He⁺ in a spherical cavity with a harmonic potential: local-energy bounds

In atomic units, H = −½∇² − 2/r + 0.03125r² acts in the 3D continuum region r < 2, with ψ = 0 at r = 2. Bound E, the lowest level with ℓ = 1, from both sides. Levels are counted within that sector.

Bounds, including intermediate ones, are rounded outwards (lower ones down, upper ones up). Gaps and shortfalls come from the printed numbers.

The term 0.03125r² is at least 0. Removing the wall at r = 2 lowers every level, to the Coulomb level n = 1 + 1 = 2, so E ≥ −2²/(2·2²) = −0.5000. A share 0.45 of the kinetic energy holds −2/r above its level n = 2, −0.5/0.45. The other 0.55 sees the empty cavity, whose lowest level exceeds 2.523, so E ≥ 0.55·2.523 − 0.5/0.45 ≥ 0.2765. The tangent 2/r ≤ (27/32)/r² + 32/27 turns the empty cavity's Bessel order 3/2 into 3/4. That function's first positive zero exceeds 3.491, so E ≥ 3.491²/8 − 32/27 ≥ 0.3381.

Put r = 2x and write the radial function as r f(x). On 0 < x < 1,
  Hf = [−x f″ − 4f′ − (8 − x³)f]/(8x).
The boundary condition is f(1) = 0. If f > 0 inside, E lies between the extremes of the local energy e = Hf/f (Barta). For e to stay finite, f needs f′(0) = −2f(0) (the cusp) and f″(1) = −4f′(1).

Degree 3 allows:
  f = (1 − x)(4 − 4x + x²) = 4 − 8x + 5x² − x³,
  f′ = −8 + 10x − 3x²,
  f″ = 10 − 6x,
  8x·Hf = 14x − 22x² + 12x³ − 8x⁴ + 5x⁵ − x⁶,
  e = (14 − 8x + 4x² − 4x³ + x⁴)/(32 − 32x + 8x²).
Expand both polynomials in x^j(1 − x)^(4 − j):
j | numerator | denominator | ratio
0 | 14 | 32 | 0.438
1 | 48 | 96 | 0.500
2 | 64 | 104 | 0.615
3 | 36 | 48 | 0.750
4 | 7 | 8 | 0.875
The denominators are positive, so f has no other zero and e is a weighted mean of the ratios. Rows 0 and 4, rounded outwards, prove 0.437 ≤ E ≤ 0.875.

Degree 5 does better:
  f = (1 − x)(86 − 86x + 9x² + 16x³ − 5x⁴) = 86 − 172x + 95x² + 7x³ − 21x⁴ + 5x⁵,
  f′ = −172 + 190x + 21x² − 84x³ + 25x⁴,
  f″ = 190 + 42x − 252x² + 100x³,
  8x·Hf = 426x − 886x² + 618x³ − 204x⁴ + 55x⁵ + 7x⁶ − 21x⁷ + 5x⁸,
  e = (426 − 460x + 158x² − 46x³ + 9x⁴ + 16x⁵ − 5x⁶)/(688 − 688x + 72x² + 128x³ − 40x⁴).
Expand both polynomials in x^j(1 − x)^(6 − j):
j | numerator | denominator | ratio
0 | 426 | 688 | 0.61919
1 | 2096 | 3440 | 0.60930
2 | 4248 | 6952 | 0.61105
3 | 4506 | 7296 | 0.61760
4 | 2609 | 4216 | 0.61883
5 | 784 | 1280 | 0.61250
6 | 98 | 160 | 0.61250
Rows 1 and 0 prove 0.60930 ≤ E ≤ 0.61919. Subdivision sharpens that to 0.61250 ≤ E ≤ 0.61919, with e least at x = 1.

The next level in the sector is Δ ≈ 4.47 higher. Polynomials fitted to flatten e about a numerical solution's energy, checked exactly, give:
degree | lower | upper | gap/Δ | seconds
5 | 0.6120 | 0.6176 | 0.0013 | 0.009
7 | 0.614488 | 0.614572 | 1.9e-5 | 0.01
9 | 0.6145298 | 0.6145311 | 2.9e-7 | 0.02

At E ≈ 0.6145 the eigenfunction's series begins 1 − 2x + 1.11x² + 0.0536x³ − 0.174x⁴ − 0.0217x⁵, and f/86 begins 1 − 2x + 1.10x² + 0.0814x³ − 0.244x⁴ + 0.0581x⁵. The printed f of degree 5 has ⟨r⟩ ≈ 1.087, against 1.087 for the eigenfunction (both uncertified). Its bounds are 0.0015 Δ apart, while its mean energy is only 3.0e-8 Δ above E (from unrounded values). The comparison bounds fall short of the best upper bound by 0.25 Δ (free atom), 0.076 Δ (shared kinetic energy) and 0.062 Δ (inverse-square tangent).

The sector's lowest level of H + g/r is concave in g, with slope ⟨1/r⟩. Local-energy bounds put it above 0.71798 at g = 0.1, above 0.51035 at g = −0.1 and below 0.61454 at g = 0. The two chords give 1.0344 ≤ ⟨1/r⟩ ≤ 1.0419.